The monomer–dimer gas on the hyperhoneycomb lattice with two types of bond

The infinite hyperhoneycomb lattice has sites A, B, C and D in each cell (r₁,r₂,r₃). With a bare letter meaning cell 0, the bonds of type 1 are the translates of A–B, A–B(0,−1,0), C–D and C–D(−1,0,0); those of type 2 are the translates of A–D(0,0,−1) and B–C. Dimers cover bonds, no two sharing a site, with activity 2z on type 1 and z on type 2, where z = 1. Bound the pressure p = lim (ln Z)/N per site.

Bounds are rounded outwards (lower ones down, upper ones up), and the gaps between them come from the printed numbers.

By Heilmann–Lieb the matching polynomial's roots are real, with squares x ≤ 4×4 = 16, as a path continues along bonds of total weight at most 4. So p is the mean of g(x) = ½ ln(1 + x), whose derivatives alternate in sign. By Godsil, ⟨xᵏ⟩ counts closed walks of length 2k on the tree of self-avoiding paths, each outward step weighted by its activity over z.

From any site, the paths of 1, 2, … steps weigh 5, 16, 52, 168, 544, and the closed walks of 2, 4, … steps 5, 5² + 2×2×3 + 4 = 41, 5³ + 2×5×16 + 2×2×3² + 4² + 52 = 389, then 3969 and 42325.
With four rings of 10 bonds per cell, of total weight 256, the mean first departs from that on the tree of all non-reversing paths at k = 10: 8064018601 − 20×256/4 = 8064017321.

For k = 0, 1, …, the moments mₖ = ⟨xᵏ⟩ begin 1, 5, 41, 389, 3969, 42325, 465065, 5222453. The means of (16 − x)xᵏ begin 11, 39, 267, 2255, 21179, 212135.

A Gauss, Radau or Lobatto rule replaces the spectrum by a few weighted nodes with the same moments up to order K, fixing none, one or both ends of x's range as nodes. The others are the roots of a polynomial that is orthogonal under the weight which vanishes at those ends. The rule integrates a Hermite interpolant of g, whose remainder has one sign, so rules with a node at 0 give lower bounds and the others upper bounds.
K = 1: Lobatto gives (11/16) g(0) + (5/16) g(16), so p ≥ 0.442.
   Gauss gives g(5), so p ≤ 0.896.
K = 2: Radau gives (16/41) g(0) + (25/41) g(41/5), so p ≥ 0.676.
   Radau gives (121/137) g(39/11) + (16/137) g(16) ≈ 0.66865 + 0.16544, so p ≤ 0.835.
K = 3: Lobatto gives (59/178) g(0) + 0.6223 g(89/13) + (11/238) g(16) ≈ 0 + 0.641 + 0.065, so p ≥ 0.706.
   Gauss, from the roots of 2x² − 23x + 33, gives 0.5921 g((23 − √265)/4) + 0.4079 g((23 + √265)/4) ≈ 0.292 + 0.486, so p ≤ 0.778.
K = 4: Radau, from the roots of 33x² − 487x + 1426, gives (172/713) g(0) + 0.4687 g(4.027) + 0.2901 g(10.73) ≈ 0 + 0.378 + 0.357, so p ≥ 0.735.
   Radau, from the roots of 177x² − 1799x + 2082, gives 0.5286 g(1.332) + 0.4529 g(8.832) + (172/9305) g(16) ≈ 0.224 + 0.518 + 0.026, so p ≤ 0.768.
K = 5: Lobatto, from the roots of 2082x² − 27987x + 71221, gives 0.2175 g(0) + 0.4371 g(3.410) + 0.3380 g(10.03) + 0.007406 g(16) ≈ 0 + 0.324 + 0.406 + 0.010, so p ≥ 0.740.
   Gauss, from the roots of 43x³ − 775x² + 3473x − 2317, gives 0.4063 g(0.8054) + 0.37845 g(5.9231) + 0.215247 g(11.2948) ≈ 0.1200 + 0.3661 + 0.2700, so p ≤ 0.757.
K = 6: Radau, from the roots of 2317x³ − 49333x² + 298899x − 452099, gives 0.1746 g(0) + 0.35016 g(2.2764) + 0.3104983 g(7.344431) + 0.164722 g(11.6710) ≈ 0 + 0.207775 + 0.329376 + 0.209141, so p ≥ 0.7462.
   Radau, from the roots of 30979x³ − 517723x² + 2089245x − 1191469, gives 0.3734 g(0.6803) + 0.36593 g(5.2374) + 0.257723 g(10.7944) + 0.002969 g(16) ≈ 0.09689 + 0.33493 + 0.31798 + 0.00421, so p ≤ 0.7541.

Gaps are relative to the last row's midpoint, p ≈ 0.750, and some odd K are skipped.
K | p ≥ | p ≤ | gap/p
6 | 0.7462 | 0.7541 | 1.1%
7 | 0.7473 | 0.7514 | 0.55%
8 | 0.7487 | 0.7508 | 0.28%
10 | 0.74940 | 0.74996 | 0.075%
12 | 0.74957 | 0.74974 | 0.023%
14 | 0.749625 | 0.749672 | 0.0063%
15 | 0.749631 | 0.749657 | 0.0035%
These rules and 15 exact moments took 0.4 s. The Mayer series begins 5/2 − 41/4 + 389/6 − 3969/8 ≈ −439.0, with growing terms. Over a range of z, K = 8 gives:
z | p ≥ | p ≤
1/4 | 0.353251 | 0.353273
1/2 | 0.53127 | 0.53156
1 | 0.7487 | 0.7508
2 | 0.9973 | 1.0058
4 | 1.267 | 1.291
10 | 1.643 | 1.703

The covered share of the sites is ρ = ⟨zx/(1 + zx)⟩. Its derivatives in x alternate too, and the rules without the top node are Padé approximants. These are the first few.
ρ ≤ 5z/(1 + 5z) ≤ 0.8334
ρ ≥ 25z/(5 + 41z) ≥ 0.5434
ρ ≤ (10z + 33z²)/(2 + 23z + 33z²) ≤ 0.7414
ρ ≥ (165z + 1082z²)/(33 + 487z + 1426z²) ≥ 0.6408
ρ ≤ (215z + 2112z² + 2317z³)/(43 + 775z + 3473z² + 2317z³) ≤ 0.7028
K = 15 gives 0.68125 ≤ ρ ≤ 0.68147. The Bethe approximation, which ignores rings, gives p ≈ 0.749644, and that is not excluded by the bounds.